Ground state of a quantum tree with seven Dirichlet ends

The wires are AB, BC, CD, DE, DF, EG, FH, HI, HK, IJ, IL, BO, CO, DO, EO, FO, KO, KO of length 1. On each, the Hamiltonian is −d²/dx². At an end marked O, ψ = 0. At the vertices A to L, ψ is continuous and its outgoing slopes add up to zero. Bound the lowest level λ₁.

Bounds are rounded outwards (lower ones down, upper ones up), and the tabulated energies are rounded up. Gaps come from the printed bounds.

The total length is 18, and cutting AB, EG, HI, IJ or IL would isolate a part from O, so rearrangement onto an interval with one free end gives λ₁ ≥ π²/1296 ≥ 0.00761.

The torsion function w solves −w″ = 1. Its vertex values, named after the vertices, obey Σ(own − neighbour's)/ℓ = Σℓ/2, summed over a vertex's wires, of lengths ℓ:

2A − 2B = 1
−2A + 6B − 2C = 3
−2B + 6C − 2D = 3
−C + 4D − E − F = 2
−2D + 6E − 2G = 3
−2D + 6F − 2H = 3
−2E + 2G = 1
−2F + 6H − 2I − 2K = 3
−2H + 6I − 2J − 2L = 3
−2I + 2J = 1
−2H + 6K = 3
−2I + 2L = 1

So (A, B, C, D, E, F, G, H, I, J, K, L) = (34, 27, 26, 30, 29, 37, 36, 60, 95, 102, 27, 102)/14.

wire | ℓ | w, with x from the first end | maximum | ∫w | ∫w²
AB | 1 | 17/7 − x²/2 | 17/7 at A | 95/42 | 5.14
BC | 1 | 27/14 + 3x/7 − x²/2 | 99/49 at x = 3/7 | 83/42 | 3.91
CD | 1 | 13/7 + 11x/14 − x²/2 | 2.166 at x = 11/14 | 25/12 | 4.35
DE | 1 | 15/7 + 3x/7 − x²/2 | 2.235 at x = 3/7 | 46/21 | 4.80
DF | 1 | 15/7 + x − x²/2 | 37/14 at F | 52/21 | 6.15
EG | 1 | 29/14 + x − x²/2 | 18/7 at G | 101/42 | 5.81
FH | 1 | 37/14 + 15x/7 − x²/2 | 30/7 at H | 149/42 | 12.81
HI | 1 | 30/7 + 3x − x²/2 | 95/14 at I | 118/21 | 32.10
HK | 1 | 30/7 − 13x/7 − x²/2 | 30/7 at H | 67/21 | 10.64
IJ | 1 | 95/14 + x − x²/2 | 51/7 at J | 299/42 | 50.70
IL | 1 | 95/14 + x − x²/2 | 51/7 at L | 299/42 | 50.70
BO | 1 | 27/14 − 10x/7 − x²/2 | 27/14 at B | 22/21 | 1.41
CO | 1 | 13/7 − 19x/14 − x²/2 | 13/7 at C | 1.0119 | 1.31
DO | 1 | 15/7 − 23x/14 − x²/2 | 15/7 at D | 1.1548 | 1.72
EO | 1 | 29/14 − 11x/7 − x²/2 | 29/14 at E | 47/42 | 1.61
FO | 1 | 37/14 − 15x/7 − x²/2 | 37/14 at F | 59/42 | 2.56
KO | 1 | 27/14 − 10x/7 − x²/2 | 27/14 at K | 22/21 | 1.41
KO | 1 | 27/14 − 10x/7 − x²/2 | 27/14 at K | 22/21 | 1.41

For a positive function, the least value of −w″/w is a lower bound (Barta), so λ₁ ≥ 1/max w ≥ 0.1372. As a trial state, w gives λ₁ ≤ ∫w/∫w² ≈ 47.821/198.54, at most 0.2409.

Grounding one more vertex (ψ = 0 there) gives a lowest level of at most λ₂. The new torsion function peaks at 7.258 for A, 159/22 for B, 264/37 for C, 27/4 for D, 7.123 for E, 57/10 for F, 137/19 for G, 3 for H, 2.393 for I, 2.627 for J, 61/10 for K and 2.627 for L. With I grounded it has A = 1346/571, B = 2121/1142, C = 979/571, D = 1020/571, E = 1081/571, F = 878/571, G = 2733/1142, H = 1515/1142, J = 1/2, K = 538/571, L = 1/2 and peaks at G, so Barta gives λ₂ ≥ 0.417.

With more digits, the energy of w is 47.8214/198.535 ≈ 0.240871, and its variance is 18/198.535 − 0.240871² ≈ 0.032645. Temple's bound is 0.240871 − 0.032645/(0.417 − 0.240871), so λ₁ ≥ 0.0555, no better than Barta's 0.1372. Each further step solves −v″ = w and replaces w by v. The table gives its energy and variance, and Temple's bound both with λ₂ ≥ 0.417 and with λ₂ ≥ 0.579, which an exact count of levels proves.

step | upper | variance | lower, with 0.417 | with 0.579 | smaller gap/upper | time so far
1 | 0.2409 | 0.032645 | 0.0555 | 0.1443 | 40% | <1 ms
2 | 0.1935 | 0.0023021 | 0.1831 | 0.1875 | 3.1% | 2 ms
3 | 0.18833 | 0.00024 | 0.18728 | 0.18771 | 0.33% | 4 ms
4 | 0.187786 | 2.49×10⁻⁵ | 0.187677 | 0.187722 | 0.034% | 7 ms